Limits on short-range order in an alloy on the cubic lattice of linked octahedra

The infinite cubic lattice of linked octahedra consists of the integer points (x, y, z) with exactly two coordinates divisible by 3, with metric R² = x² + y² + z². A fraction θ of the sites hold solute atoms (n = 1), and the rest host atoms (n = 0). Each symmetry class of pairs has a mean P = ⟨nᵢnⱼ⟩ and a Warren–Cowley parameter α = (P − θ²)/(θ − θ²).

class | R² | example | pairs per site
1 | 1 | (1,0,0) to (2,0,0) | 1/2
2 | 2 | (1,0,0) to (0,1,0) | 2
3 | 4 | (−1,0,0) to (1,0,0) | 1/2
4 | 5 | (2,0,0) to (0,1,0) | 4

Bound α₄ from both sides, over all arrangements with (θ, α₁, α₂, α₃) = (1/2, −1, −0.15, 0.15), (1/4, 0.8, −0.3, 0.8) or (1/4, 0.25, −0.1, −0.05).

An inequality that holds in every state of a small cluster can be averaged over all the cluster's symmetry images. That makes it a linear constraint on the moments (θ, P₁, P₂, P₃, P₄) in any configuration, periodic or not. Below, a, b, c, … are the values on a cluster's sites, in order, and brackets give the classes of their pairs. Coexisting domains of periodic structures attain any weighted mean of their moments.

For (1/2, −1, −0.15, 0.15), P = (1 + α)/4.
Trivially P₁ ≥ 0, so α₁ ≥ −1. Let I be solute atoms only where x + y − z ≡ 2 mod 3 (6-site cell, space group R3m), with moments (1/2, 0, 1/4, 0, 1/4). Pure I attains it.
On the pair a (1,0,0), b (2,0,0) [in class 1], L₁ = ⟨b(1−a)⟩ = θ − P₁ ≥ 0.
P₁ = θ − L₁ ≤ 1/2, so α₁ ≤ 1. Let II be the pure host, with moments (0, 0, 0, 0, 0). Let III be the pure solute, with moments (1, 1, 1, 1, 1). The mixture (1/2) II + (1/2) III attains it.

Now fix α₁ = −1, so that P₁ = 0.
On the triangle a (2,0,0), b (0,1,0), c (0,0,1) [bc in class 2; ab, ac in 4], the integer N = b+c−a has ⟨N⟩ = θ and ⟨N²⟩ = 3θ + 2P₂ − 4P₄, so N(N−1) ≥ 0 gives L₂ = θ + P₂ − 2P₄ ≥ 0.
On (1,0,0), (2,0,0), (0,1,0) [ab in 1; ac in 2; bc in 4], (a+b+c−1)(a+b+c−2) ≥ 0 gives L₃ = 1 − 3θ + P₁ + P₂ + P₄ ≥ 0.
P₂ = (5θ + L₂ + 2L₃ − 2 − 2P₁)/3 ≥ 1/6, so α₂ ≥ −1/3. Let IV be solute atoms only where x + 3y + z ≡ 0, 1, 5 mod 6 (12-site cell, space group I4/mmm), with moments (1/2, 0, 1/6, 1/2, 1/3). Pure IV attains it.
On (1,0,0), (0,1,0) [in class 2], L₄ = ⟨b(1−a)⟩ = θ − P₂ ≥ 0.
P₂ = θ − L₄ ≤ 1/2, so α₂ ≤ 1. Let V be solute atoms only where x + y + z ≡ 0 mod 2 (12-site cell, space group Fm-3m), with moments (1/2, 0, 1/2, 1/2, 0). Pure V attains it.

Now fix α₂ = −0.15, so that P₁ = 0 and P₂ = 17/80.
On a (0,−1,0), b (−1,0,0), c (1,0,0), d (0,1,0), e (0,0,2) [ab, ac, bd, cd in 2; ad, bc in 3; ae, be, ce, de in 4], N = a+b+c+d−e has ⟨N⟩ = 3θ and ⟨N²⟩ = 5θ + 8P₂ + 4P₃ − 8P₄, so (N−1)(N−2) ≥ 0 gives L₅ = 1 − 2θ + 4P₂ + 2P₃ − 4P₄ ≥ 0.
P₃ = (14θ + 4L₃ + L₅ − 5 − 4P₁ − 8P₂)/2 ≥ 3/20, so α₃ ≥ −2/5. Let VI be solute atoms only at (0,0,−1), (2,0,0), (0,1,0), (0,0,1), (1,0,3), (0,1,3), with periods (3,3,0), (3,0,3), (0,3,3) (12-site cell, space group I4cm), with moments (1/2, 0, 1/6, 1/3, 1/3). The mixture (9/20) VI + (11/20) I attains it.
On (−1,0,0), (1,0,0) [in class 3], L₆ = ⟨a(1−b)⟩ = θ − P₃ ≥ 0.
P₃ = θ − L₆ ≤ 1/2, so α₃ ≤ 1. The mixture (69/80) IV + (11/80) V attains it.

Now fix α₃ = 0.15, so that P₁ = 0, P₂ = 17/80 and P₃ = 23/80.
P₄ = 3θ + L₃ − 1 − P₁ − P₂ ≥ 23/80, so α₄ ≥ 3/20. The mixture (87/160) IV + (17/40) I + (1/32) V attains it.
On the sites of L₃, (a+b−c)(a+b−c−1) ≥ 0 gives L₇ = θ + P₁ − P₂ − P₄ ≥ 0.
P₄ = θ + P₁ − P₂ − L₇ ≤ 23/80, so α₄ ≤ 3/20. The mixture (29/40) VI + (11/60) I + (11/120) V attains it. That forces α₄ = 3/20.

For (1/4, 0.8, −0.3, 0.8), P = (1 + 3α)/16, so P₁ = 17/80, P₂ = 1/160 and P₃ = 17/80.
Trivially P₄ ≥ 0, so α₄ ≥ −1/3. Let VII be solute atoms only where y ≡ 1 mod 3 (6-site cell, space group P4mm), with moments (1/6, 0, 0, 0, 0). Let VIII be solute atoms only at (1,0,0), (1,3,0), (2,3,0), (2,6,0), (0,0,1), (0,0,4), (0,0,5), (0,0,8), with periods (3,0,3), (0,3,3), (6,6,−6) (36-site cell, space group C2/c), with moments (2/9, 1/9, 1/36, 0, 0). Let IX be solute atoms only where x ≡ 1, 2 mod 3 (6-site cell, space group P4/mmm), with moments (1/3, 1/3, 0, 1/3, 0). The mixture (63/400) II + (33/200) VII + (9/200) VIII + (249/400) IX + (1/100) V attains it.
On the tetrahedron a (1,0,0), b (2,0,0), c (0,1,0), d (0,0,1) [ab in 1; ac, ad, cd in 2; bc, bd in 4], N = a−b+c+d has ⟨N⟩ = 2θ and ⟨N²⟩ = 4θ − 2P₁ + 6P₂ − 4P₄, so N(N−1) ≥ 0 gives L₈ = θ − P₁ + 3P₂ − 2P₄ ≥ 0.
P₄ = (θ − P₁ + 3P₂ − L₈)/2 ≤ 9/320, so α₄ ≤ −11/60. Let X be solute atoms only where 3x + 3y + z ≡ 1, 2 mod 6 (12-site cell, space group I4/mmm), with moments (1/6, 1/6, 0, 0, 0). Let XI be solute atoms only at (0,0,−1), (0,−4,0), (0,2,0), (0,4,0), (2,6,0), (0,0,1), (0,6,1), (0,1,3), (1,0,6), (0,0,8), with periods (3,0,3), (0,3,3), (3,6,−6) (30-site cell, space group C2), with moments (1/3, 0, 0, 1/3, 1/6). Let XII be solute atoms only where z ≡ 0, 2, 7 mod 9 (18-site cell, space group P4/mmm), with moments (1/3, 2/9, 1/9, 2/9, 2/9). The mixture (5/32) II + (3/16) X + (3/32) XI + (9/160) XII + (81/160) IX attains it. These bounds on α₄ span 11% of a lone pair's range, −1/3 to 1. They rule out α₄ = 0.

For (1/4, 0.25, −0.1, −0.05), P = (1 + 3α)/16, so P₁ = 7/64, P₂ = 7/160 and P₃ = 17/320.
Trivially P₄ ≥ 0, so α₄ ≥ −1/3. Let XIII be solute atoms only where x + y − z ≡ 1, 5 mod 9 (18-site cell, space group P-3m1), with moments (1/3, 0, 1/6, 0, 0). The mixture (1/160) II + (3/20) VII + (81/160) VIII + (57/320) XIII + (51/320) IX attains it.
On a (0,0,−2), b (0,0,−1), c (0,−2,0), d (0,−1,0), e (−2,0,0), f (−1,0,0), g (1,0,0), k (2,0,0), l (0,1,0), m (0,2,0), o (0,0,1), p (0,0,2), add these lines, whose means follow the arrows:
  2(a + c + e + k + m + p) − 3(b + d + f + g + l + o) → −6θ
  −(ab + cd + ef + gk + lm + op) → −6P₁
  3(bd + bf + bg + bl + df + dg + do + fl + fo + gl + go + lo) → 36P₂
  3(bo + dl + fg) → 9P₃
  −(ad + af + ag + al + bc + be + bk + bm + cf + cg + co + de + dk + dp + el + eo + fm + fp + gm + gp + kl + ko + lp + mo) → −24P₄
Over 2¹² states the least sum is −3, so L₉ = 1 − 2θ − 2P₁ + 12P₂ + 3P₃ − 8P₄ ≥ 0.
P₄ = (1 − 2θ − 2P₁ + 12P₂ + 3P₃ − L₉)/8 ≤ 309/2560, so α₄ ≤ 149/480. Let XIV be solute atoms only at (0,0,−4), (0,0,1), (0,3,1), (−1,0,3), (1,0,3), (0,2,3), (0,4,3), (0,0,5), with periods (3,3,0), (3,−3,0), (3,0,9) (36-site cell, space group I4/mcm), with moments (2/9, 0, 0, 1/9, 1/9). Let XV be solute atoms only at (0,0,−4), (0,0,1), (0,3,1), (−1,0,3), (0,1,3), (0,2,3), (1,3,3), (0,0,5), with periods (3,3,0), (3,−3,0), (3,0,9) (36-site cell, space group Imma), with moments (2/9, 1/9, 1/36, 0, 1/12). Let XVI be solute atoms only at (0,0,1), (0,3,1), (0,−2,3), (1,0,3), (2,0,3), (0,1,3), (0,2,3), (1,3,3), (2,3,3), (0,5,3), (0,0,5), (0,3,5), with periods (3,0,0), (0,6,6), (0,6,−6) (48-site cell, space group Cmmm), with moments (1/4, 1/8, 1/24, 1/12, 1/8). Let XVII be solute atoms only at (1,−3,0), (0,−1,0), (−1,0,0), (2,0,0), (0,2,0), (3,2,0), (0,7,0), (0,0,1), (3,0,1), (0,0,2), (0,−2,3), (1,0,3), (0,1,3), (0,0,5), with periods (3,0,3), (−3,3,3), (3,9,−3) (48-site cell, space group P2₁/m), with moments (7/24, 1/12, 1/12, 0, 7/48). Let XVIII be solute atoms only at (2,0,0), (0,1,0), (0,5,0), (0,0,1), (1,0,3), (0,0,5), with periods (3,0,3), (0,3,3), (3,3,−3) (18-site cell, space group P3₂21), with moments (1/3, 0, 1/12, 0, 1/6). The mixture (27/640) XIV + (273/1280) XV + (93/160) XVI + (5/32) XVII + (9/1280) XVIII only reaches 869/2880. These bounds on α₄ span 48% of a lone pair's range, −1/3 to 1.

The searches whose results were kept took 0.9 s.